Lehmann's bounds on three ¹A₁ levels of Li₂H₂⁶⁺ (R × 5R/4 rectangle, R = 1.25 bohr)

Two electrons move in the continuum around fixed nuclei: Li(1), Li(2), H(1) and H(2) go round a rectangle, whose side Li(1)–Li(2) is R and whose side Li(2)–H(1) is 5R/4, where R = 1.25. In atomic units Ĥ = h₁ + h₂ + 1/r₁₂, with h = −∇²/2 − 3/r_Li(1) − 3/r_Li(2) − 1/r_H(1) − 1/r_H(2). Energies omit the nuclear repulsion, 1/1.25 + 9/1.25 + 2·3/1.5625 + 2·3/2.001 ≈ 14.839. The point group is C2v, with Li(1) at (0, −0.63, −0.39), Li(2) at (0, 0.63, −0.39), H(1) at (0, 0.63, 1.17) and H(2) at (0, −0.63, 1.17). In the sector ¹A₁ (totally symmetric), the levels are E₀ ≤ E₁ ≤ …, with each multiplet counted once. Enclose the lowest few together.

Energy bounds are rounded outwards (lower ones and ρ down, upper ones up), and certified gaps are rounded up. Heights above E₀ and their percentages come from the printed bounds.

The states of h below −1.66 are counted by the eigenvalues above 1 of its Birman–Schwinger kernel. Expanding that in 2024 Sturmians, with a bound on the rest, shows that eigenvalue number 28 is at most 0.972, so there are only 27: 11×a₁ + 7×b₂ + 6×b₁ + 3×a₂. Gaussian orbitals |i⟩ approximate those, and 5×a₁ + 2×b₁ + 4×b₂ + a₂ more allow for correlation. Bounds on their residuals prove h ≥ Σ eᵢ|i⟩⟨i| − 1.66(1 − P), where P projects on all 39. These are the main ones used below, with their radius about the centre of charge, their mean inverse distance from each kind of centre (which shows where they sit) and their e:

orbital | √⟨r²⟩ | ⟨1/r_Li(1)⟩ | ⟨1/r_H(1)⟩ | e
1a₁ | 0.831 | 1.88 | 0.59 | −8.550
1b₂ | 0.928 | 2.03 | 0.57 | −7.434
2a₁ | 1.23 | 0.81 | 1.07 | −4.961
3a₁ | 1.7 | 0.80 | 0.58 | −3.718
4a₁ | 1.4 | 0.99 | 0.55 | −3.597
5a₁ | 1.7 | 0.71 | 0.72 | −3.123
6a₁ | 2.3 | 0.53 | 0.54 | −2.583

Without repulsion a configuration has its bare energy, the sum of its e. A state with an electron outside P is only known to lie above −8.550 − 1.66 = −10.210, a ceiling on every bound from these orbitals. Bazley's projection restores part of the repulsion: by Cauchy–Schwarz, 1/r₁₂ is at least the operator that is (Q r₁₂ Q)⁻¹ on a set Q of configurations and 0 elsewhere, so that replacement lowers every level.

Alone in Q, a configuration is lifted by 1/⟨r₁₂⟩, which is less than its true ⟨1/r₁₂⟩, while the others stay at their bare energies. The lowest few are:

sector | configuration | bare | ⟨r₁₂⟩ | bare + 1/⟨r₁₂⟩ | ⟨1/r₁₂⟩
¹A₁ | (1a₁)² | −8.550 − 8.550 = −17.100 | 0.9607 | −16.06 | 1.42
¹A₁ | (1b₂)² | −7.434 − 7.434 = −14.868 | 1.071 | −13.93 | 1.41
¹A₁ | 1a₁ 2a₁ | −8.550 − 4.961 = −13.511 | 1.453 | −12.82 | 0.874
¹A₁ | 1a₁ 3a₁ | −8.550 − 3.718 = −12.268 | 1.607 | −11.65 | 0.839
¹A₁ | 1a₁ 4a₁ | −8.550 − 3.597 = −12.147 | 1.411 | −11.44 | 1.02
¹A₁ | 1a₁ 5a₁ | −8.550 − 3.123 = −11.673 | 1.842 | −11.13 | 0.702
¹A₁ | 1a₁ 6a₁ | −8.550 − 2.583 = −11.133 | 2.308 | −10.70 | 0.546

That projection supplies a ρ ≤ Eₙ. Take the lowest n Ritz functions ψ of K correlated Gaussians, with upper bounds λ and residuals r = (Ĥ − λ)ψ. If their matrix of (Ĥ − x)(Ĥ − ρ) has k negative eigenvalues, then at least k levels lie between x and ρ, so Eₙ₋ₖ > x. That is Lehmann's bound. Even with half its kinetic energy, h is certified to stay above −14.2. So with T the electrons' kinetic energy and any s > 0, Ĥ + c ≥ (T + s)/2 for c = 28.4 + s/2. Dividing the product by Ĥ + c gives a weighted bound, in which (ρ + c)μ takes the place of ‖r‖² when x is near λ, for a certified μ ≥ 2⟨r|(T + s)⁻¹|r⟩. For comparison, "one by one" estimates the gap from applying that to single functions from the top down, each taking as its ρ the better of the result for the level above and Bazley's bound on it.

¹A₁ has 16·17/2 (a₁⊗a₁) + 11·12/2 (b₂⊗b₂) + 8·9/2 (b₁⊗b₁) + 4·5/2 (a₂⊗a₂) = 248 configurations. With Q made from the lowest orbitals:

orbitals | size of Q | E₀ ≥ | E₁ ≥ | E₂ ≥ | E₃ ≥
1 | 1 | −16.060 | −14.868 | −13.511 | −12.268
2 | 2 | −16.000 | −13.776 | −13.511 | −12.268
3 | 4 | −15.993 | −13.774 | −12.808 | −12.268
4 | 5 | −15.990 | −13.773 | −12.808 | −12.268
6 | 10 | −15.975 | −13.759 | −12.789 | −12.147
9 | 20 | −15.963 | −13.727 | −12.774 | −11.606
13 | 34 | −15.957 | −13.711 | −12.758 | −11.591
27 | 121 | −15.948 | −13.689 | −12.751 | −11.564
33 | 184 | −15.927 | −13.652 | −12.733 | −11.534
39 | 248 | −15.899 | −13.583 | −12.722 | −11.516

Take n = 3, ρ = −11.516, s = 5 and c = 30.9. In brackets is each Ritz value's gap to its weighted lower bound, with both rounded outwards:

K | λ₀ | λ₁ | λ₂ | seconds
6 | −15.689 (2.345) | −13.246 (4.033) | −12.436 (4.482) | 0.5
12 | −15.797 (0.488) | −13.388 (1.546) | −12.595 (2.037) | 0.8
24 | −15.835 (0.100) | −13.456 (0.274) | −12.655 (0.870) | 2.0
48 | −15.843 (0.026) | −13.465 (0.073) | −12.681 (0.179) | 5.7
96 | −15.8456 (0.0033) | −13.4685 (0.0100) | −12.685 (0.032) | 17
192 | −15.84587 (0.00042) | −13.4689 (0.0014) | −12.6866 (0.0037) | 60

At K = 192, the certified gaps compare with the estimates from the matrix's diagonal alone:

level | ‖r‖²/(ρ − λ) | unweighted gap | μ(ρ + c)/(ρ − λ) | weighted gap | one by one
E₀ | 1.24/4.32987 ≈ 0.29 | 0.29 | 9.16×10⁻⁵·19.384/4.32987 ≈ 0.00041 | 0.00042 | 0.00067
E₁ | 1.56/1.9529 ≈ 0.80 | 0.81 | 0.000138·19.384/1.9529 ≈ 0.0014 | 0.0014 | 0.0032
E₂ | 1.23/1.1706 ≈ 1.1 | 1.1 | 0.000215·19.384/1.1706 ≈ 0.0036 | 0.0037 | 0.0036

level | leading configurations (uncertified) | best enclosure | height above E₀
E₀ | (1a₁)² 94% | [−15.84629, −15.84587] | —
E₁ | (1b₂)² 91% | [−13.4703, −13.4689] | [2.37557, 2.37739] (±0.038%)
E₂ | 1a₁ 2a₁ 94% | [−12.6903, −12.6866] | [3.15557, 3.15969] (±0.065%)